Relaxation rate of a facilitated spin chain with additive rates

In equilibrium the sites of an infinite chain independently hold 0 or 1, with probabilities 1/3 and 2/3. Site i is redrawn at a rate equal to the number of the sets {i − 1, i + 3}, {i + 1, i + 3}, {i + 2, i + 3} and {i − 1, i + 1, i + 2} that hold only 1's. Bound the generator's gap Δ.

All bounds are rounded outwards (lower ones down, upper ones up). The percentage width comes from the printed bounds.

Minus the generator is H = Σhᵢ, where hᵢ = g(1 − average over site i), and the rate g depends on the context, which is written with a dot for that site. A site with 111 on its right is always mobile, so that string can spread to free any site, and only constants are invariant.

On 2 free sites (in parentheses) between fixed ones, the nonzero blocks of H are
0(00,01,10,11)011 (and 2 more with this spectrum): [[2,−2,0,0], [−1,3,0,−2], [0,0,4,−4], [0,−1,−2,3]]/3, characteristic polynomial x(3x − 4)(3x² − 8x + 3), eigenvalues 0, (4 − √7)/3, 4/3, (4 + √7)/3
0(00,01)101 (and 5 more with this spectrum): [[2,−2], [−1,1]]/3, eigenvalues 0, 1
0(00,01,10,11)111: [[6,−4,−2,0], [−2,6,0,−4], [−1,0,9,−8], [0,−2,−4,6]]/3, characteristic polynomial x(9x³ − 81x² + 220x − 180), eigenvalues 0, 1.55, 2.73, 4.72
0(10,11)101 (and 1 more with this spectrum): [[4,−4], [−2,2]]/3, eigenvalues 0, 2
1(00,01,10,11)011: [[4,−2,−2,0], [−1,5,0,−4], [−1,0,5,−4], [0,−2,−2,4]]/3, eigenvalues 0, 4/3, 5/3, 3
1(00,01,10,11)110: [[4,0,−4,0], [0,8,0,−8], [−2,0,4,−2], [0,−4,−1,5]]/3, characteristic polynomial x(9x³ − 63x² + 118x − 48), eigenvalues 0, 0.562, 2.29, 4.15
1(00,01,10,11)111: [[8,−4,−4,0], [−2,10,0,−8], [−2,0,10,−8], [0,−4,−4,8]]/3, eigenvalues 0, 8/3, 10/3, 6

On 3 free sites, the slowest blocks of H are
0(000,001,010,011,100,101,110,111)101: [[2,−2,0,0,0,0,0,0], [−1,3,0,0,0,−2,0,0], [0,0,6,−4,0,0,−2,0], [0,0,−2,6,0,0,0,−4], [0,0,0,0,2,−2,0,0], [0,−1,0,0,−1,4,0,−2], [0,0,−1,0,0,0,5,−4], [0,0,0,−2,0,−1,−2,5]]/3, characteristic polynomial x(243x⁷ − 2673x⁶ + 11691x⁵ − 26217x⁴ + 32166x³ − 21150x² + 6692x − 768), eigenvalues 0, 0.259, 0.493, 1.13, 1.55, …
1(000,001,010,011,100,101,110,111)011: [[2,−2,0,0,0,0,0,0], [−1,3,0,−2,0,0,0,0], [0,0,4,−4,0,0,0,0], [0,−1,−2,5,0,0,0,−2], [0,0,0,0,4,−2,−2,0], [0,0,0,0,−1,5,0,−4], [0,0,0,0,−1,0,5,−4], [0,0,0,−1,0,−2,−2,5]]/3, characteristic polynomial x(3x − 4)(3x − 5)(81x⁵ − 648x⁴ + 1818x³ − 2136x² + 997x − 144), eigenvalues 0, 0.260, 0.602, 4/3, 1.40, …

Upper bounds. A test function Σₓe^(ikx)uₓ gives Δ ≤ f/S, its Dirichlet form over its variance, per site. Below, [w] is 1 where the string w occurs and 0 elsewhere. For u = [000000] at k = 0, f sums probability × rate × |change|² over one direction of each move that contributes: 00000(1→0)011 8/19683 × 1/3 × 4; 00000(1→0)101 8/19683 × 1/3 × 1; 00000(1→0)111 16/19683 × 2/3 × 1; 10000(1→0)011 16/19683 × 1/3 × 1. S is the Fourier sum of the covariances at all distances, and both come from unrounded values. The best few distinct bounds from each length of string, with k the best multiple of π/2 or π/3 for each u:
u | mean | covariance at distance 0, 1, … | k | S | f | Δ ≤
[0] | 1/3 | 2/9 | 0 | 2/9 | 88/243 | 44/27
[00] | 1/9 | 8/81, 2/81 | 0 | 4/27 | 112/729 | 28/27
[01] | 2/9 | 14/81, −4/81 | π | 22/81 | 344/729 | 172/99
[000] | 1/27 | 26/729, 8/729, 2/729 | 0 | 46/729 | 112/2187 | 56/69
[100] | 2/27 | 50/729, −4/729, −4/729 | π/2 | 58/729 | 80/729 | 40/29
[0000] | 1/81 | 80/6561, 26/6561, 8/6561, 2/6561 | 0 | 152/6561 | 88/6561 | 11/19
[00000] | 1/243 | 242/59049, 80/59049, 26/59049, 8/59049, … | 0 | 158/19683 | 88/19683 | 44/79
[000000] | 1/729 | 0.00137, 0.000455, 80/531441, 26/531441, … | 0 | 1444/531441 | 88/59049 | 198/361
Optimizing u on 2, 3, 7, 9 sites (2, 4, 64, 256 parameters, 0.4 s) gives Δ ≤ 1.02, 0.782, 0.374, 0.333 at k = 0.

Lower bounds. Let εₘ be the least nonzero level of m consecutive terms with the worst fixed boundary. Terms more than 3 apart commute, so their products are ≥ 0, and ‖h‖ ≤ 4. Squaring the block and adding its translates, as Knabe did, then gives Δ ≥ (mεₘ − 3² × 4)/(m − 3), which no length below makes positive. More flexibly, a semidefinite program makes Σᵢⱼhᵢhⱼ/(m − |i − j|) − γΣhᵢ/m + Y⊗1 − 1⊗Y ≥ 0 on the block, where Y acts on the excited states of m − 1 terms, within each class of strings that they connect. Over all translates Y cancels and only distant products are missing, so H² ≥ γH and Δ ≥ γ.
m | largest matrix | εₘ ≥ | that boundary | unknowns in Y | γ | seconds
4 | 16 | 0.1611 | 0…011 | 242 | fails (≈ −0.31) | 0.1
5 | 32 | 0.1685 | 0…011 | 1165 | fails (≈ −0.0093) | 0.9
6 | 64 | 0.1241 | 0…011 | 4904 | 0.0830 | 26
7 | 128 | 0.1600 | 0…011 | – | not run | 0.2
8 | 256 | 0.1581 | 0…011 | – | not run | 0.6

What mattered at m = 6. Each version of that inequality is limited by a worst block state (uncertified), whose products at distance 0, 1, … add up to about the best γ, in units of its energy. With Y = 0 it has 52, 6, 7, 30, 3, 2% of its energy on successive terms, whereas Y forces equal shares.
version | % of its energy in the leading contexts | products by distance | γ
Y = 0 | 0·111: 37, 0·011: 21, 0·101: 14, 1·111: 14, the rest: 14 | 1.896, −0.151, −0.299, −1.962, 0.035, 0.023 | none
no products beyond distance 3 | 1·011: 24, 0·011: 21, 0·111: 14, 1·110: 11, the rest: 30 | 1.682, −0.243, −0.173, −1.370 | none
full | 0·011: 28, 0·111: 19, 1·011: 13, 0·101: 13, the rest: 27 | 1.6405, −0.1643, −0.2368, −1.2503, 0.0627, 0.0312 | 0.0830

So 0.0830 ≤ Δ ≤ 0.333, a width of 75% of the upper bound.